Quantum Max Cut on a graph with 8 vertices and 16 edges

On 8 qubits, hᵢⱼ = (1 − SWAPᵢⱼ)/2 projects on a singlet. Bound the top eigenvalue λ of Σ hᵢⱼ over the 16 edges 1–2, 2–3, 2–4, 2–5, 2–7, 2–8, 3–4, 3–6, 3–7, 4–5, 4–6, 5–6, 5–8, 6–7, 6–8, 7–8.

Bounds are rounded outwards (lower ones down, upper ones up). Percentages come from the printed bounds, and the share of λ that the matching achieves is rounded down.

Any state's score bounds λ from below. A maximum cut, {1,3,4,5,7,8} | {2,6}, misses 3–4, 3–7, 4–5, 5–8, 7–8, and scores 11/2 as a product state. Singlets on the matching 1–2, 3–6, 4–5, 7–8 leave 1/4 on the other edges, and score 4 + 12/4 = 7.

From above, a star of d edges has Σh ≤ (d+1)/2, so the positive parts of 2⟨h⟩ − 1 form a fractional matching. Its dual, yᵢ + yⱼ ≥ 1 with y = 1 on {2} and 1/2 on {3…8} (0 elsewhere), gives λ ≤ (16 + 4)/2 = 10.

Squares of Hermitian operators are nonnegative, and expand by h² = h and {hᵢⱼ, hᵢₖ} = (hᵢⱼ + hᵢₖ − hⱼₖ)/2. Images are under the 10 symmetries generated by (4 7)(5 8) and (3 4)(5 7).
  (4 − 2h₁₂ − (h₂₃ + h₂₄ + h₂₅ + h₂₇ + h₂₈))² ≤ 16 − 7h₁₂ − 4(h₂₃ + h₂₄ + h₂₅ + h₂₇ + h₂₈) − 0.5(h₃₄ + h₃₇ + h₄₅ + h₅₈ + h₇₈) (non-edges dropped), weight 39
  (8 − 3h₂₃ − 4(h₃₄ + h₃₆ + h₃₇))² = 64 − 21h₂₃ − 26(h₃₄ + h₃₆ + h₃₇) − 6(h₂₄ + h₂₆ + h₂₇) − 8(h₄₆ + h₄₇ + h₆₇), weight 4, 5 images
  (3 − 2(h₃₄ + h₃₆ + h₄₆))² = 9 − 6(h₃₄ + h₃₆ + h₄₆), weight 10, 5 images
The weighted sum is ≥ 0, with constant 39×16 + 5×4×64 + 5×10×9 = 2354. Dropping non-edges, each coefficient of −h should reach 288:
  1–2: 39×7 = 273, short by 15
  2–3, 2–4, 2–5, 2–7, 2–8: 39×4 + 4×21 + 2×4×6 = 288
  3–4, 3–7, 4–5, 5–8, 7–8: 39×0.5 + 2×4×26 + 10×6 = 287.5, short by 0.5 each
  3–6, 4–6, 5–6, 6–7, 6–8: 4×26 + 2×4×8 + 2×10×6 = 288
Since h ≤ 1, λ ≤ (2354 + 17.5)/288 < 8.2344.

Diagonalization certifies 7.48405 ≤ λ ≤ 7.48406. Measured from the lower end, the stars are 34% off and these squares 10%. At level k of a hierarchy, a semidefinite program finds the best sum of squares of degree-k polynomials in Paulis or swaps:
  Pauli level 1 (8 moments): λ ≤ 9.8568, 32% off
  swap level 1 (38 moments): λ ≤ 7.6110, 1.7% off
  Pauli level 2 (38 moments): λ ≤ 7.5901, 1.4% off
  swap level 1 plus products of two edges (85 moments, 0.1 s): λ ≤ 7.48406, <0.001% off

Uncertified ⟨h⟩ at swap level 1 (in brackets, one of several top eigenstates, symmetrized), for one edge of each symmetry class: 0.72 (0.93) on 1–2, 0.38 (0.30) on 2–3, 0.57 (0.62) on 3–4, 0.43 (0.39) on 3–6. The relaxation puts 7.695 on the 21 pairs within {2…8}, where a total spin ≥ 1/2 allows (7 − 1)(7 + 3)/8 = 7.5. That constraint alone gives 7.5627, closing 38% of the gap.

Total spin 4 scores 0. For each lower total spin S, the top eigenvalue, and its bound from swap level 1 with ⟨hS²⟩ = S(S+1)⟨h⟩ imposed:
  S = 3, irrep [7,1], dimension 8 − 1 = 7: x/2 ≈ 3.774, where x³ − 14x² + 54x − 40 = 0; bound 3.774
  S = 2, irrep [6,2], dimension 28 − 8 = 20: x/2 ≈ 6.488, where x³ − 26x² + 210x − 532 = 0; bound 6.488
  S = 1, irrep [5,3], dimension 56 − 28 = 28: 7.282; bound 7.289
  S = 0, irrep [4,4], dimension 70 − 56 = 14: x/2 ≈ 7.484, where x⁴ − 44x³ + 710x² − 4972x + 12709 = 0; bound 7.530
Only S = 0 has a bound reaching λ.

By the printed squares alone, the matching achieves 7/8.2344 ≥ 85.0% of λ.